Bounds on the pair-binding energy of a 12-site piece of the triangular lattice in the attractive Hubbard model

The sites, with one orbital each, lie on a triangular grid:

 1   2   3       4   5
   6       7       8   9
            10  11
          12

The 14 nearest-neighbour bonds are 1–2–3, 4–5, 8–9, 10–11, 1–6, 2–6, 3–7, 4–8, 5–8, 5–9, 7–10, 8–11 and 10–12. The Hamiltonian is H = −Σ tᵢⱼhᵢⱼ + U Σ nᵢ↑nᵢ↓, where hᵢⱼ = Σσ (c†ᵢσ cⱼσ + h.c.) hops along a bond. The hopping tᵢⱼ is 0.5 on 1–6, and 1 on the other bonds, with U = −2.

E(N) is the lowest energy of this finite lattice model with N electrons and any spin. We bound Δ = E(10) + E(8) − 2E(9).

Bounds are rounded outwards (lower ones down, upper ones up). Differences and percentages come from the printed numbers.

The one-electron levels are −2.7159, −2.0703, −1.7049, −0.7402, −0.1932, 0, 0.4728, 0.5000, 1.1570, 1.4674, 1.7465 and 2.0808, so nine free electrons leave an open shell, with one in the orbital at −0.1932. Site by site, the frontier orbital is (0.06, −0.02, −0.13, 0.15, 0.27, 0.06, −0.01, −0.24, 0.15, 0.12, −0.61, 0.64) at −0.1932.

energy | N = 8 | N = 9 | N = 10 | second difference
free electrons | −14.4626 | −14.6558 | −14.8490 | 0.0000
least interaction energy | −8 | −8 | −10 | −2
best determinant found (upper bounds) | −17.518 | −18.274 | −19.731 | −0.701
Lanczos vector (upper bounds) | −18.106 | −18.849 | −20.316 | −0.724

The Lanczos vectors have spins 0, 1/2 and 0. To prove Δ < 0, a lower bound on E(9) must exceed the mean of its neighbours' upper bounds, −19.211. For each N we minimize ⟨H⟩ over moments for which ⟨A†B⟩ is a positive semidefinite matrix and ⟨A†(Σnᵢ − N)⟩ = 0, averaging over the four permutations of the sites that preserve H, and verify the dual solution in interval arithmetic. For N = 9 every multiplet has a member with total Sᶻ = ½, so that is fixed too. Rung 0 draws A and B from 1, cᵢσ, nᵢ, nᵢ↑nᵢ↓, cᵢ↑cᵢ↓ and the spins Sᵢ, and each later rung adds a family, all together with adjoints, spin-rotated images and i ↔ j.

rung | added | most moments | seconds | E(8) ≥ | E(9) ≥ | E(10) ≥ | Δ ≥ | Δ ≤
0 | – | 635 | 0.5 | −22.463 | −22.656 | −24.850 | −9.615 | 6.890
1 | nᵢ↓cᵢ↑ on the 12 sites | 913 | 0.6 | −18.460 | −19.425 | −20.814 | −1.576 | 0.428
2 | c†ⱼ↓cᵢ↑cᵢ↓ on the 14 bonds | 1988 | 5.5 | −18.369 | −19.217 | −20.704 | −1.375 | 0.012
3 | nᵢcⱼ↑ on the 14 bonds | 3679 | 35 | −18.199 | −19.007 | −20.437 | −0.938 | −0.408

Rung 3 is the first to prove Δ < 0, so no chemical potential makes N = 9 the ground state. Moving one electron between two separate copies that hold 9 each lowers their total energy by 0.408 to 0.938. The last brackets on the three energies are 0.093, 0.158 and 0.121 wide, which makes that on Δ 0.530 wide, or 73% of the trial states' |Δ|.

Rung 2 gives these bounds when it is told less about the sector. With only the mean number fixed, it admits an equal mixture of 8 and 10 electrons, so no list of operators could prove Δ < 0.

rung 2 with | E(8) ≥ | E(9) ≥ | E(10) ≥ | Δ ≥ | Δ ≤
no condition on Sᶻ | −18.369 | −19.598 | −20.704 | −1.375 | 0.774
only ⟨Σnᵢ⟩ = N | −18.370 | −19.600 | −20.707 | −1.379 | 0.778

These are some of the last rung's uncertified moments, with the symmetry-averaged trial states' in brackets.

moment | N = 8 | N = 9 | N = 10
⟨n₁⟩ | 0.547 (0.558) | 0.554 (0.558) | 0.558 (0.541)
⟨n₂⟩ | 0.926 (0.919) | 0.930 (0.922) | 0.925 (0.931)
⟨n₃⟩ | 0.981 (1.047) | 0.992 (1.040) | 0.998 (0.958)
⟨n₄⟩ | 0.339 (0.332) | 0.432 (0.353) | 0.470 (0.380)
⟨n₅⟩ | 0.633 (0.621) | 0.701 (0.728) | 0.738 (0.756)
⟨n₇⟩ | 0.925 (0.925) | 0.942 (0.948) | 0.984 (1.004)
⟨n₈⟩ | 0.724 (0.717) | 0.779 (0.781) | 0.753 (0.730)
Σ⟨nᵢ↑nᵢ↓⟩ | 2.237 (2.177) | 2.586 (2.443) | 3.200 (3.125)

Around other electron numbers, rung 2 gives:

N | E(N) ≥ | E(N) ≤ | Δ ≥ | trial Δ | Δ ≤
5 | −12.931 | −12.710 | – | – | –
6 | −15.333 | −15.201 | 0.876 | 1.310 | 1.574
7 | −16.595 | −16.382 | −0.938 | −0.543 | −0.117
8 | −18.369 | −18.106 | 0.400 | 0.981 | 1.507
9 | −19.217 | −18.849 | −1.375 | −0.724 | 0.012
10 | −20.704 | −20.316 | 0.072 | 1.021 | 1.797
11 | −21.343 | −20.762 | −1.776 | −1.010 | 0.152
12 | −22.596 | −22.218 | 0.053 | 1.065 | 1.821
13 | −23.040 | −22.609 | – | – | –